Closed-form bounds for dibenz[a,j]anthracene in the Hubbard model

The molecule is C₂₂H₁₄, with the SMILES c1ccc2c(c1)ccc1cc3ccc4ccccc4c3cc12. Its 22 carbons, numbered in that order, have one π orbital each, and the 26 bonds are 1–2–3–4–5–6, 7–8–…–22, 1–6, 4–22, 5–7, 9–22, 11–20 and 14–19. The Hamiltonian is H = −t Σ hᵢⱼ + U Σ nᵢ↑nᵢ↓, where hᵢⱼ = Σσ (c†ᵢσ cⱼσ + h.c.) hops along a bond. Here t = 1 and U = 12, so energies are in units of t.

We bracket E₀, the lowest energy of this finite lattice model with 22 π electrons, from the bond graph and its spectrum. Working figures are rounded, while bounds come from interval arithmetic.

Bounds are rounded outwards (lower ones down, upper ones up), and working figures to the nearest. Gaps and percentages come from the printed bounds, and a percentage after “at least” is rounded down.

The graph is bipartite, with the 11 atoms 1, 3, 5, 8, 10, 12, 14, 16, 18, 20 and 22 on one sublattice and 11 on the other, so by Lieb's theorem the ground state has spin 0. Its adjacency matrix A has no zero eigenvalues, and the eigenvalues are ±x, where y = x² solves y¹¹ − 26y¹⁰ + 287y⁹ − … − 144 = 0. So x = 2.52191, 2.30278, 1.94020, 1.61803, 1.51232, 1.30278, 1.25843, 1, 0.87351, 0.61803 and 0.49175. Dropping the repulsion gives E₀ ≥ −2Σx ≥ −30.880.

At half filling the repulsion equals 6Σ(nᵢ − 1)². Give each atom all of its repulsion and half of each hop. Its d neighbours act as one orbital with hopping √d/2, so that star's lowest energy is 3 − √(9 + d). With 14 of degree 2 and eight of degree 3, E₀ ≥ −14×0.3167 − 8×0.4642 = −8.1474.

Langer and Mattis's bound splits H − 66 by spin, into two copies of Tσ + 3Σsᵢ(nᵢσ − ½), where Tσ is one spin's hopping and sᵢ = 2nᵢ,−σ − 1 = ±1 is conserved. With s the diagonal matrix of those signs, each is at least −½tr√(A² + 9 − 3(As + sA)). Changing sign on one sublattice reverses only the last term, so by concavity it can be dropped:
E₀ ≥ 66 − tr√(A² + 9) ≈ 66 − 2(3.9192 + 3.7819 + 3.5727 + 3.4085 + 3.3596 + 3.2707 + 3.2533 + 3.1623 + 3.1246 + 3.0630 + 3.0400) = −7.9116, and the certified bound is E₀ ≥ −7.912.

For upper bounds, let the two spins fill the negative levels of −A with opposite staggered potentials ±Δ. At Δ = 5.8, with ω = √(x² + Δ²), each eigenvalue ±x contributes −x²/ω to the hopping energy and Δ/ω to the total staggered moment.

x | eigenvalues | ω | x²/ω | Δ/ω
2.52191 | 2 | 6.32456 | 1.00561 | 0.91706
2.30278 | 2 | 6.24042 | 0.84975 | 0.92942
1.94020 | 2 | 6.11591 | 0.61551 | 0.94835
1.61803 | 2 | 6.02146 | 0.43478 | 0.96322
1.51232 | 2 | 5.99392 | 0.38157 | 0.96765
1.30278 | 2 | 5.94451 | 0.28551 | 0.97569
1.25843 | 2 | 5.93495 | 0.26683 | 0.97726
1.00000 | 2 | 5.88558 | 0.16991 | 0.98546
0.87351 | 2 | 5.86541 | 0.13009 | 0.98885
0.61803 | 2 | 5.83283 | 0.06548 | 0.99437
0.49175 | 2 | 5.82081 | 0.04154 | 0.99642

The hopping energy is −8.49316, and the moment per atom is m = 0.967614. Each atom's double occupancy is (1 − mᵢ²)/4, and uneven moments only lower the total, so this spin-density wave's repulsion is at most 66(1 − m²) ≈ 4.20573, and E₀ ≤ −4.287.

A product of singlets puts the six-electron ground state on the hexagons {1, 2, 3, 4, 5, 6}, {9, 10, 11, 20, 21, 22} and {14, 15, 16, 17, 18, 19} (at most −1.3998 each) and the two-electron one on 7–8 and 12–13 (6 − √40 = −0.3246 each). The other six bonds average to zero, so E₀ ≤ −4.848.

With the product of singlets, −7.912 ≤ E₀ ≤ −4.848, a gap of 63% of that state's binding energy from separate atoms. A matrix-product state of bond dimension 200 reaches −5.600, so at least 24% of that gap is on the upper side. The ground state is also a trial state at any other U′, with energy E₀ + (U′ − 12)D, where D = Σ⟨nᵢ↑nᵢ↓⟩. Langer and Mattis's bound is −12.630 at U′ = 6.5 and −3.582 at U′ = 28.5, so (−3.582 + 5.600)/16.5 ≤ D ≤ (−5.600 + 12.630)/5.5. The mean double occupancy D/22 therefore lies between 0.005 and 0.059.